Is there a gap in a qubit chain with the moves 0010 ↔ 1000 and 1101 ↔ 1110?

Each site of an infinite chain has the states |0⟩, |1⟩, and H = Σhᵢ, where hᵢ acts on 4 consecutive sites as P₁ + P₂ + P₃, with orthogonal projectors on
P₁: |0010⟩ − 3|1000⟩
P₂: |1101⟩ − 2|1110⟩
P₃: the span of |0001⟩, |0011⟩, |1100⟩
Bound Δ, the infimum of the positive spectrum over all finite defects and domain walls between zero-energy states.

All bounds are rounded outwards (lower ones down, upper ones up). The percentage width comes from the printed bounds, as does the percentage after “at least”, which is rounded down.

The moves conserve the count N(1). Up to period 3, the repeating patterns on which no term acts are 0, 1 and 01.

Upper bounds. H maps a finite defect in such patterns only to other shapes and positions of it, and any positive level among these is at least Δ. A search of hundreds of defects for low levels gave these examples:
- …1010 010 111… and …0101 1000 111… form a closed class, which stays in place. On it 10H = [[1,−3], [−3,39]]. Here the lowest level is (20 − √370)/10 ≤ 0.07647.
- …1010 01010 111…, …0101 100010 111…, …0101 101000 111…, …0101 110000 111… and …0101 100100 111… form a closed class, which stays in place. On it 10H = [[1,−3,0,0,0], [−3,30,−3,0,0], [0,−3,31,−4,0], [0,0,−4,47,−3], [0,0,0,−3,21]]. Here the lowest level is at most 0.06898.
- …1010 0101010 111… belongs to a closed class of 14 shapes, which stays in place. Here the lowest level is at most 0.06884.
- …0101 10110 111… reaches more than 1000 shapes. Keeping 3, 10, 40, 200, 1000 of them, always adding the narrowest neighbour (widths up to 5, 7, 11, 22, 47), and minimizing ⟨H²⟩/⟨H⟩, which ignores zero modes, gives Δ ≤ 0.793, 0.163, 0.02072, 0.0197224, 0.0197224.

On 5 sites, h₁+h₂ splits the strings on which it acts into connected classes:
00001 (and 5 more with this spectrum): 1
00010 01000: [[11,−3], [−3,9]]/10, characteristic polynomial 10x² − 20x + 9, eigenvalues (10 − √10)/10, (10 + √10)/10
00011: 2
00100 10000 (and 1 more with this spectrum): [[1,−3], [−3,9]]/10, eigenvalues 0, 1
00101 10001 (and 1 more with this spectrum): [[1,−3], [−3,19]]/10, characteristic polynomial 10x² − 20x + 1, eigenvalues (10 − 3√10)/10, (10 + 3√10)/10
11010 11100: [[1,−2], [−2,9]]/5, characteristic polynomial 5x² − 10x + 1, eigenvalues (5 − 2√5)/5, (5 + 2√5)/5
11011 11101 11110: [[1,−2,0], [−2,5,−2], [0,−2,4]]/5, eigenvalues 0, 3/5, 7/5

On 7 sites, h₁+h₂+h₃+h₄ has these lowest classes:
0010100 1000100 1010000: [[1,−3,0], [−3,20,−3], [0,−3,9]]/10, characteristic polynomial 100x³ − 300x² + 191x − 9, eigenvalues 0.0512, 0.830, 2.12
0010101 1000101 1010001: [[1,−3,0], [−3,20,−3], [0,−3,19]]/10, characteristic polynomial 100x³ − 400x² + 401x − 20, eigenvalues 0.0526, 1.67, 2.28
0010110 1000110 (and 3 more with this spectrum): [[1,−3], [−3,29]]/10, characteristic polynomial 5x² − 15x + 1, eigenvalues (15 − √205)/10, (15 + √205)/10
0100100 0110000 (and 1 more with this spectrum): [[1,−3], [−3,19]]/10, characteristic polynomial 10x² − 20x + 1, eigenvalues (10 − 3√10)/10, (10 + 3√10)/10
0110110 0111010 0111100: [[1,−2,0], [−2,5,−2], [0,−2,9]]/5, characteristic polynomial (x − 1)(25x² − 50x + 1), eigenvalues (5 − 2√6)/5, 1, (5 + 2√6)/5
1101101 1101110 1110101 1110110 1111001 1111010 1111100: [[2,−2,−2,0,0,0,0], [−2,5,0,−2,0,0,0], [−2,0,5,0,−2,0,0], [0,−2,0,5,0,−2,0], [0,0,−2,0,9,0,0], [0,0,0,−2,0,5,−2], [0,0,0,0,0,−2,9]]/5, eigenvalues 0.0169, 0.453, 0.881, 1.12, …

Lower bounds. Let εₘ be the least nonzero level of m consecutive terms with open ends. Terms more than 3 apart commute, so their products are ≥ 0, and ‖h‖ ≤ 1. Squaring the block and adding its translates, as Knabe did, then gives Δ ≥ (mεₘ − 3²)/(m − 3), which no length below makes positive. More flexibly, a semidefinite program makes Σᵢⱼhᵢhⱼ/(m − |i − j|) − γΣhᵢ/m + Y⊗1 − 1⊗Y ≥ 0 on the block, where Y acts on the excited states of m − 1 terms, within each class of strings that they connect. Over all translates Y cancels and only distant products are missing, so H² ≥ γH and Δ ≥ γ.
m | largest matrix | εₘ ≥ | in the class of | unknowns in Y | γ | seconds
4 | 7 | 0.0168 | 1101101 | 76 | fails (≈ −0.11) | 0.07
5 | 12 | 0.0168 | 01101101 | 219 | fails (≈ −0.059) | 0.1
6 | 18 | 0.0168 | 101101101 | 605 | 0.0156 | 0.9
7 | 30 | 0.0168 | 0101101101 | 1708 | 0.0197222 | 3
8 | 55 | 0.0168 | 10101101101 | – | not run | 0.4
9 | 89 | 0.0168 | 010101101101 | – | not run | 0.6

What mattered at m = 7. Each version of that inequality is limited by a worst block state (uncertified), whose products at distance 0, 1, … add up to about the best γ, in units of its energy. With Y = 0 it has 8, 59, 17, 2, 13, 1, <1% of its energy on successive terms, whereas Y forces equal shares.
version | % of its energy in the leading parts of h | products by distance | γ
Y = 0 | P₂: 72, P₃: 28 | 1.000, −0.831, 0.386, −0.944, ≈0, ≈0, ≈0 | none
no products beyond distance 3 | P₂: 71, P₃: 27, P₁: 2 | 1.000, −0.655, 0.077, −0.427 | none
full | P₂: 75, P₃: 25 | 1.0000, −0.7200, 0.2533, −0.5136, ≈0, ≈0, ≈0 | 0.0197222

So 0.0197222 ≤ Δ ≤ 0.0197224, a width of 0.0010% of the upper bound. The level ε₉ ≤ 0.0169, with ≈0, ≈0, ≈0, ≈0, ≈0, 8, 47, 42, 3% of its energy on successive terms, lies at least 14% below Δ: the ends put it inside the bulk gap.